Counting the levels of the attractive Hellmann potential

In the continuum in three dimensions, H = −½∇² + V(r) in atomic units, with V(r) = −(1 + 4e^(−r))/r. For E = −0.0053, −0.009 and −0.02, limit the number N(ℓ) of levels below E with angular momentum ℓ, and the total Σ(2ℓ + 1)N(ℓ).

Limits and their constants are rounded outwards to the digits shown (lower ones down, upper ones up), before being turned into whole counts; bounds on q may have an extra margin. The tables' limits and the percentages come from the printed numbers.

In t = ln r, N(ℓ) counts the levels of −d²/dt² − q below −λ², where λ = ℓ + ½ and q = r²(E − V)/0.5. At E = −0.0053, q = r(2 − 0.0106r + 8e^(−r)), which peaks at r ≈ 94 and vanishes at 189. As q ≤ 94.34 ≤ 10.5², only ℓ ≤ 9 can count (Hardy). Each nodal interval needs its own share of ∫q₊^p dt, where q₊ = max(q, 0) (Bargmann for p = 1, otherwise Glaser–Martin–Grosse–Thirring):
∫q₊ dt ≈ 196.68, times 1/2, gives N ≤ 98.34/λ
∫q₊² dt ≈ 11914, times 3/16, gives N ≤ 2234/λ³
∫q₊⁴ dt ≈ 7.2422×10⁷, times 945/8192, gives N ≤ 8355000/λ⁷
∫√q₊ dt ≈ 33.984, times 2/π, gives N ≤ 21.64, as V is monotonic (Calogero–Cohn)
Solvable wells in t, with y ∝ r^b, give both limits. Morse's c + A(2y − y²) has ⌈(√A − √(λ² − c))/|b| − ½⌉ levels. A negative count means none. Interval arithmetic proves:
(a) Aimed at ℓ = 0, y = r/94 allows q ≥ 94(2y − y²), so N ≥ ⌈9.195 − λ⌉.
(b) Aimed at ℓ = 6, y = r/94 allows q ≤ 3.39 + 91(2y − y²), so N ≤ ⌈9.040 − √(λ² − 3.39)⌉ for λ² > 3.39.
(c) Aimed at ℓ = 0, y = (r/87)^(3/4) allows q ≤ 96(2y − y²), so N ≤ ⌈12.564 − 4λ/3⌉.
The table has the three integral limits that depend on λ, which are to be rounded down, and the lettered ones, which are to be rounded up. Then come the range that all the limits prove, Calogero and Cohn's included, and the true N from a validated node count.
ℓ | p=1 | p=2 | p=4 | (a) | (b) | (c) | proved | N
0 | 196.7 | 17900 | 1070000000 | 8.69 | none | 11.90 | 9–12 | 10
1 | 65.6 | 662 | 489000 | 7.69 | none | 10.57 | 8–11 | 9
2 | 39.4 | 143 | 13700 | 6.69 | 7.35 | 9.24 | 7–8 | 7
3 | 28.1 | 52.2 | 1300 | 5.69 | 6.07 | 7.90 | 6–7 | 6
4 | 21.9 | 24.6 | 224 | 4.69 | 4.94 | 6.57 | 5 | 5
5 | 17.9 | 13.5 | 54.9 | 3.69 | 3.86 | 5.24 | 4 | 4
6 | 15.2 | 8.14 | 17.1 | 2.69 | 2.81 | 3.90 | 3 | 3
7 | 13.2 | 5.30 | 6.26 | 1.69 | 1.77 | 2.57 | 2 | 2
8 | 11.6 | 3.64 | 2.61 | 0.69 | 0.75 | 1.24 | 1 | 1
9 | 10.4 | 2.61 | 1.20 | −0.31 | −0.27 | −0.10 | 0 | 0
The total, 289, is bracketed by 9 + 24 + 35 + 42 + 45 + 44 + 39 + 30 + 17 = 285 and 12 + 33 + 40 + 49 + 45 + 44 + 39 + 30 + 17 = 309. For ℓ ≤ 9, Bargmann alone allows 1925, and all the integrals 900. Numerically, as λ rises from ½, N drops at λ ≈ 1.14, 1.82, 2.38, 3.23, 4.21, 5.21, 6.21, 7.21, 8.21 and 9.21. These have Σλ ≈ 48.83 and Σλ³ ≈ 2220, which are 50% and 99% of their Lieb–Thirring limits, 98.34 and 2234.

At E = −0.009, q = r(2 − 0.018r + 8e^(−r)), which peaks at r ≈ 56 and vanishes at 111. As q ≤ 55.56 ≤ 7.5², only ℓ ≤ 6 can count. The integrals are about 119.11, 4162.65, 8711800 and 26.889, so N ≤ 59.56/λ, 780.5/λ³, 1005000/λ⁷ and 17.12.
(a) Aimed at ℓ = 4, y = r/56 allows q ≥ −1.82 + 57(2y − y²), so N ≥ ⌈7.049 − √(λ² + 1.82)⌉.
(b) Aimed at ℓ = 0, y = r/51 allows q ≥ 51(2y − y²), so N ≥ ⌈6.641 − λ⌉.
(c) Aimed at ℓ = 4, y = r/56 allows q ≤ 3.06 + 53(2y − y²), so N ≤ ⌈6.781 − √(λ² − 3.06)⌉ for λ² > 3.06.
(d) Aimed at ℓ = 0, y = (r/51)^(3/4) allows q ≤ 57(2y − y²), so N ≤ ⌈9.567 − 4λ/3⌉.
ℓ | p=1 | p=2 | p=4 | (a) | (b) | (c) | (d) | proved | N
0 | 119.2 | 6250 | 129000000 | 5.61 | 6.14 | none | 8.91 | 7–9 | 8
1 | 39.8 | 232 | 58900 | 5.03 | 5.14 | none | 7.57 | 6–8 | 7
2 | 23.9 | 49.96 | 1650 | 4.20 | 4.14 | 4.995 | 6.24 | 5 | 5
3 | 17.1 | 18.3 | 157 | 3.29 | 3.14 | 3.75 | 4.91 | 4 | 4
4 | 13.3 | 8.57 | 26.9 | 2.35 | 2.14 | 2.64 | 3.57 | 3 | 3
5 | 10.9 | 4.70 | 6.61 | 1.38 | 1.14 | 1.57 | 2.24 | 2 | 2
6 | 9.17 | 2.85 | 2.06 | 0.41 | 0.14 | 0.53 | 0.91 | 1 | 1
The total, 144, is bracketed by 7 + 18 + 25 + 28 + 27 + 22 + 13 = 140 and 9 + 24 + 25 + 28 + 27 + 22 + 13 = 148.

At E = −0.02, q = r(2 − 0.04r + 8e^(−r)), which peaks at r ≈ 25 and vanishes at 50.0. As q ≤ 25.01 ≤ 5.5², only ℓ ≤ 4 can count. The integrals are about 58.000, 880.05, 359270 and 19.189, so N ≤ 29.01/λ, 165.1/λ³, 41450/λ⁷ and 12.22.
(a) Aimed at ℓ = 0, y = r/25 allows q ≥ 25(2y − y²), so N ≥ ⌈4.500 − λ⌉.
(b) Aimed at ℓ = 3, y = r/25 allows q ≤ 3.19 + 22(2y − y²), so N ≤ ⌈4.191 − √(λ² − 3.19)⌉ for λ² > 3.19.
(c) Aimed at ℓ = 0, y = (r/21)^(3/4) allows q ≤ 0.05 + 29(2y − y²), so N ≤ ⌈6.681 − 4√(λ² − 0.05)/3⌉.
ℓ | p=1 | p=2 | p=4 | (a) | (b) | (c) | proved | N
0 | 58.1 | 1330 | 5310000 | 4.00 | none | 6.09 | 4–7 | 6
1 | 19.4 | 48.92 | 2430 | 3.00 | none | 4.71 | 3–5 | 4
2 | 11.7 | 10.6 | 67.92 | 2.00 | 2.45 | 3.37 | 2–3 | 3
3 | 8.29 | 3.86 | 6.45 | 1.00 | 1.19 | 2.03 | 1–2 | 2
4 | 6.45 | 1.82 | 1.11 | 0.00 | 0.07 | 0.69 | 0–1 | 1
The total, 56, is bracketed by 4 + 9 + 10 + 7 = 30 and 7 + 15 + 15 + 14 + 9 = 60.

Where the rounded working above lands on a short decimal, the bound is taken one unit further out, to allow for the digits not shown.